Exactly solvable pieces for the spin-3/2 Heisenberg model on a modulated triangular lattice, J = (−1, 1/4, 2/3)

Spins 3/2 sit on an infinite triangular lattice with a periodic pattern of couplings. Its 2D cell has two sites (A1, A2), and A2(0,1) is A2 shifted by (0,1) cells. Each cell's six bonds form three symmetry classes:
class 1, J₁ = −1: A1–A2, A1–A2(0,1) (making chains)
class 2, J₂ = 1/4: A1–A1(1,0), A2–A2(1,0) (making chains)
class 3, J₃ = 2/3: A1–A2(−1,0), A1–A2(−1,1) (making chains)
H = Σ J Sᵢ·Sⱼ counts each bond once, with ħ = 1. Bound the ground-state energy per site, e.

Decimal bounds are rounded outwards (lower ones down, upper ones up). Gaps and percentages come from the printed numbers.

Let cₖ be the mean of ⟨S·S⟩ over class k. The classes have 1, 1 and 1 bonds per site, so e = −c₁ + (1/4)c₂ + (2/3)c₃. An operator inequality on a small piece, averaged over its symmetry copies, constrains c₁, c₂ and c₃ in any state. Minimizing e under such constraints gives a lower bound. A piece's sites are numbered as listed, and a sum of spins shares its letter with its quantum number.

Single bonds allow −15/4 ≤ c₁, c₂, c₃ ≤ 9/4, so e ≥ −91/16, with the optimum c = (9/4, −15/4, −15/4).

Stars.
(a) On the two-arm star {A1, A2(−1,0), A2(−1,1)}, K = S₂+S₃ and T = S₁+K give S₁·K = (1/2)T(T+1) − (1/2)K(K+1) − 15/8, with minimum −6 at (K, T) = (3, 3/2) (next −9/2 at (2, 1/2), then −7/2 at (3, 5/2)). Its two bonds of class 3 give 2c₃ ≥ −6, which the last optimum's −15/2 violates.
(b) On the three-arm star {A1, A1(1,0), A2(−1,0), A2(−1,1)}, K = S₂+S₃+S₄ and T = S₁+K give S₁·K = (1/2)T(T+1) − (1/2)K(K+1) − 15/8, with minimum −33/4 at (K, T) = (9/2, 3) (next −27/4 at (7/2, 2), then −21/4 at (5/2, 1)). Its bonds 1–2 (class 2) and 1–3, 1–4 (class 3) give c₂ + 2c₃ ≥ −33/4, which the last optimum's −45/4 violates.
By c₁ ≤ 9/4, (a) and (b), e = (−c₁) + (1/12)(2c₃) + (1/4)(c₂ + 2c₃) ≥ −9/4 − 1/2 − 33/16 = −77/16, now at c = (9/4, −9/4, −3).

Simplices gain nothing, as c = (9/4, −9/4, −3) still satisfies the one inequality kept for these pieces: c₁ + c₂ + c₃ ≥ −21/4, from equal weights on the triangle {A1, A2, A2(−1,0)}.

Complete multipartite pieces.
(c) On the square {A1, A2, A1(1,0), A2(−1,0)} (opposite corners first), K = S₁+S₂, L = S₃+S₄ and T = K+L give K·L = (1/2)T(T+1) − (1/2)L(L+1) − (1/2)K(K+1), with minimum −12 at (K, L, T) = (3, 3, 0) (next −11 at (3, 3, 1)). Its bonds 1–3, 2–4 (class 2) and 1–4, 2–3 (class 3) give 2c₂ + 2c₃ ≥ −12, which the last optimum's −21/2 satisfies.
They gain nothing, as c = (9/4, −9/4, −3) still satisfies all 3 inequalities kept for these pieces. The others are 2c₁ + 2c₃ ≥ −12, from equal weights on the square {A1, A1(1,0), A2, A2(0,1)} (opposite corners first); and 2c₁ + 2c₂ ≥ −12, from equal weights on the square {A1, A2(1,0), A2, A1(1,0)} (opposite corners first).

Pieces with weighted inner bonds gain nothing, as c = (9/4, −9/4, −3) still satisfies all 245 inequalities kept for these pieces, which aren't listed here.

Trial states give upper bounds.
Put the whole cell up, reversing with each step along the first axis. Then 0 of 2, 2 of 2 and 2 of 2 bonds are antiparallel, so c = (9/4, −9/4, −9/4) and e ≤ −69/16 = −4.3125.
On each antiparallel bond, with i up and j down, now apply exp(−2iθ SˣᵢSʸⱼ), and write s = sin θ, u = cos θ. These gates commute, and a partner of spin S shortens a site's mean spin by u^(2S). Summing 2S over a site's partners gives m = 12. With g = uᵐ⁻¹, a gated bond's ⟨S·S⟩ is multiplied by gᵢgⱼ + s(gᵢ + gⱼ), and any other's by u^(2S) for each partner that its ends don't share:
  c₁ = (9/4)u¹²
  c₂ = −(9/4)u²² − (9/2)su¹¹
  c₃ = −(9/4)u²² − (9/2)su¹¹
At s = 0.06, c ≈ (2.2018, −2.4272, −2.4272) and e ≤ −4.4267.

Each row keeps the pieces above it, except in the last column. Gaps run from the exact fractions above to the −4.4267 of the gated state, relative to its magnitude.
pieces added | inequalities kept for these pieces (the strongest for each left side) | e ≥ | gap | e ≥ from these and single bonds
single bonds | 6 | −5.6875 | 28% | −5.6875
stars | 16 | −4.8125 | 8.7% | −4.8125
simplices | 1 | −4.8125 | 8.7% | −5.6875
complete multipartite pieces | 3 | −4.8125 | 8.7% | −5.3125
pieces with weighted inner bonds | 245 | −4.8125 | 8.7% | −4.8125
The last column also rests on:
  c₁ + 2c₂ + 4c₃ ≥ −57/4, from weights 2 (1–2, 1–3, 1–4) and 1 (3–4) on the tailed triangle {A1, A2(−1,0), A1(−1,0), A2(−1,1)}
  −10c₁ − 5c₂ + 6c₃ ≥ −117/4, from weights 3 (2–3, 2–4) and −5 (1–2, 1–3, 1–4) on the braced square {A1, A1(1,0), A2, A2(0,1)}
  for complete multipartite pieces, e = (−c₁) + (5/12)c₃ + (1/8)(2c₂ + 2c₃) ≥ −9/4 − 25/16 − 3/2 = −85/16
  for pieces with weighted inner bonds, e = (67/64)(−c₁) + (29/192)(c₁ + 2c₂ + 4c₃) + (1/96)(−10c₁ − 5c₂ + 6c₃) ≥ −603/256 − 551/256 − 39/128 = −77/16
Of the inequalities kept in all rows together, 257 aren't printed above, as no bound in the table needs them.

So −4.8125 ≤ e ≤ −4.4267. The gated state leaves slack 0.0482 in c₁ ≤ 9/4, 1.1456 in (a) and 0.9684 in (b). Multiplied by 1, 1/12 and 1/4, that is 12%, 25% and 63% of the gap of 0.3858. With e ≤ −4.4267, single bonds and the lettered inequalities force c₁ ≥ 1.864; c₂ ≤ −0.706; −3.000 ≤ c₃ ≤ −1.858.

Varying J₂ alone also uses:
  2c₂ ≥ −6, from equal weights on the two-arm star {A1, A1(1,0), A1(−1,0)}
  2c₂ + 2c₃ ≥ −21/2, from equal weights on the four-arm star {A1, A1(1,0), A1(−1,0), A2(−1,0), A2(−1,1)}
The bound is then a broken line:
J₂ | optimal c | e ≥
0 to 2/3 | (9/4, −9/4, −3) | −17/4 − (9/4)J₂
2/3 to 2 | (9/4, −3, −9/4) | −15/4 − 3J₂